Delsarte–Yudin bounds for 92 particles on the sphere S⁶ with the inverse-cube repulsion 1/r³

N = 92 classical particles lie on the unit sphere in ℝ⁷, and r is the chord between two. The energy E sums 1/r³ over all 4186 pairs, and E₀ is its minimum.

Bounds are rounded outwards (lower ones down, upper ones up). Gaps come from the printed bounds, and shares of the gap are rounded so that they add up.

With t = x·y = 1 − r²/2, a pair has f(t) = 1/(2 − 2t)^(3/2). The zonal polynomials of S⁶ are P₁ = t, P₂ = (7t² − 1)/6, P₃ = (3t³ − t)/2, P₄ = (33t⁴ − 18t² + 1)/16, P₅ = (143t⁵ − 110t³ + 15t)/48, P₆ = (143t⁶ − 143t⁴ + 33t² − 1)/32, … By the addition theorem, each structure factor S_k = 1 + (1/46) Σ_pairs P_k(t) is a sum of squares. For h = Σ c_k P_k,
E = 4232 c₀ − 46 h(1) + Σ_pairs (f − h) + 46 Σ_(k≥1) c_k S_k,
so E₀ ≥ 4232 c₀ − 46 h(1) if h ≤ f and c₁, c₂, … ≥ 0.

Where should h touch f? The uniform moments are ⟨t^j⟩ = 0, 1/7, 0, 1/21, 0, 5/231, … If S₁ to S_m vanished, a particle's 91 partners would have Σ t^j = 92⟨t^j⟩ − 1 = −1, 85/7, −1, 71/21, −1, 229/231, … up to j = m. Rule m, the Gauss or Radau quadrature for these sums, puts w partners at each root t of a polynomial. As f's derivatives are nonnegative, its Hermite interpolant there is an h ≤ f. Each has c_k ≥ 0, and proves E₀ ≥ 46 Σ w f. The last column is the rule's own 1 + Σ w P_(m+1)(t), which no real configuration can make negative. All entries are calculated from the unrounded t and w.
m | polynomial | t (w) | f(t) | lower bound | S_(m+1)
1 | 91t + 1 | −0.011 (91) | 0.3478 | 1455 | −14
2 | (t + 1)(105t − 13) | −1 (10.92), 0.124 (80.08) | 0.1250, 0.4311 | 1650 | −15
3 | 98t² + 7t − 13 | −0.402 (42.43), 0.330 (48.57) | 0.2131, 0.6450 | 1857.0 | −3.5
4 | (t + 1)(117t² − 12t − 13) | −1 (2.15), −0.286 (49.47), 0.389 (39.38) | 0.1250, 0.2424, 0.7394 | 1903.4 | −2.7
5 | 171t³ + 63t² − 43t − 7 | −0.656 (12.11), −0.144 (47.09), 0.432 (31.8) | 0.1658, 0.2889, 0.8266 | 1927.04 | 0.83
At m = 6 the rule needs w = −2.1 at t = −1. Rule 5 has S₇ = 3.1, S₈ = 1.2, S₉ = −0.61, S₁₀ = 1.0, S₁₁ = 1.5.

For an explicit h of degree 5, round the nodes to −0.65, −0.65, −0.15, −0.15, 0.45, 0.45 (doubled where h is tangent). Calculated unrounded and shown to 6 decimals, f's divided differences are
order 0: 0.166813, 0.166813, 0.286687, 0.286687, 0.866784, 0.866784
order 1: 0.151648, 0.239749, 0.37394, 0.966828, 2.363957
order 2: 0.176202, 0.268382, 0.988148, 2.328547
order 3: 0.184359, 0.654333, 2.234
order 4: 0.427249, 1.436061
order 5: 0.917102
h = 0.166813 + 0.151648(t + 0.65) + 0.176202(t + 0.65)² + 0.184359(t + 0.65)²(t + 0.15) + 0.427249(t + 0.65)²(t + 0.15)² + 0.917102(t + 0.65)²(t + 0.15)²(t − 0.45)
= 0.351651 + 0.505541t + 0.598742t² + 0.973424t³ + 1.481916t⁴ + 0.917102t⁵
= 0.507753 + 0.96897 P₁ + 1.206052 P₂ + 1.119258 P₃ + 0.718505 P₄ + 0.307838 P₅.
Here f − h = (t + 0.65)²(t + 0.15)²(t − 0.45)² f⁽⁶⁾(ξ)/720 ≥ 0, h(1) = 4.828376 and E₀ ≥ 1926.7.

Rule 5 violates S₉ ≥ 0. Linear programs go further, with h ≤ f proved in interval arithmetic.
degree | k > 5 held at S_k ≈ 0 | nearest shells t (w) with w ≥ 0.01, uncertified | lower bound | next S_k ≤ −0.002 (k ≤ 20) | seconds
9 | 9 | −0.421 (11.8), −0.103 (41.04), 0.437 (30.78) | 1928.58 | – | 0.06

The best of 1000 numerical descents has, numerically, 16 kinds of site, with t from −0.883 to 0.666. Its verified energy gives 1928.58 ≤ E₀ ≤ 1934.84. Random positions average 2392.0, so the correlation energy (the amount that the upper bound saves) is 457.2. Relative to the correlation energy, the gap is 105% at degree 1, 62% at 2, 17% at 3, 6.9% at 4, 1.7% at 5 and 1.4% at 9.

Of the remaining gap of 6.26, Σ (f − h) supplies 63.4% (all shares are uncertified, and from unrounded values). Here the trial's pairs are assigned to the relaxed optimum's nearest shell in t:
r | partners, relaxed | partners, trial | share of gap
1.061 | 30.8 | 29.65 | 43.4%
1.486 | 41.0 | 38.52 | 14.9%
1.686 | 11.8 | 13.96 | 1.0%
1.850 | 7.38 | 8.87 | 4.1%
The S_k supply 36.6%. Forbidding P_k at degree 9 adds the last column to the relative gap. A 0 means zero within the solvers' tolerance.
k | c_k | relaxed S_k | trial S_k | share of gap | loss
1 | 0.963 | 0 | 8.8×10⁻⁸ | under 0.1% | 243%
2 | 1.19 | 0 | 0.00058 | 0.5% | 95%
3 | 1.09 | 0 | 0.00029 | 0.2% | 54%
4 | 0.694 | 0 | 0.027 | 13.7% | 14%
5 | 0.297 | 0 | 0.013 | 2.8% | 4.8%
6 | 0 | 1.1 | 1.4 | 0% | 0
7 | 0 | 2.7 | 2.3 | 0% | 0
8 | 0 | 1.2 | 0.82 | 0% | 0
9 | 0.0618 | 0 | 0.43 | 19.4% | 0.34%

No slack term can exceed the gap, so a ground state has every r ≥ 0.46 (by interval bounds on the last f − h; the trial's least is 0.818) and S₁ ≤ 6.26/(46c₁) ≤ 0.15, or |Σx| ≤ 3.8.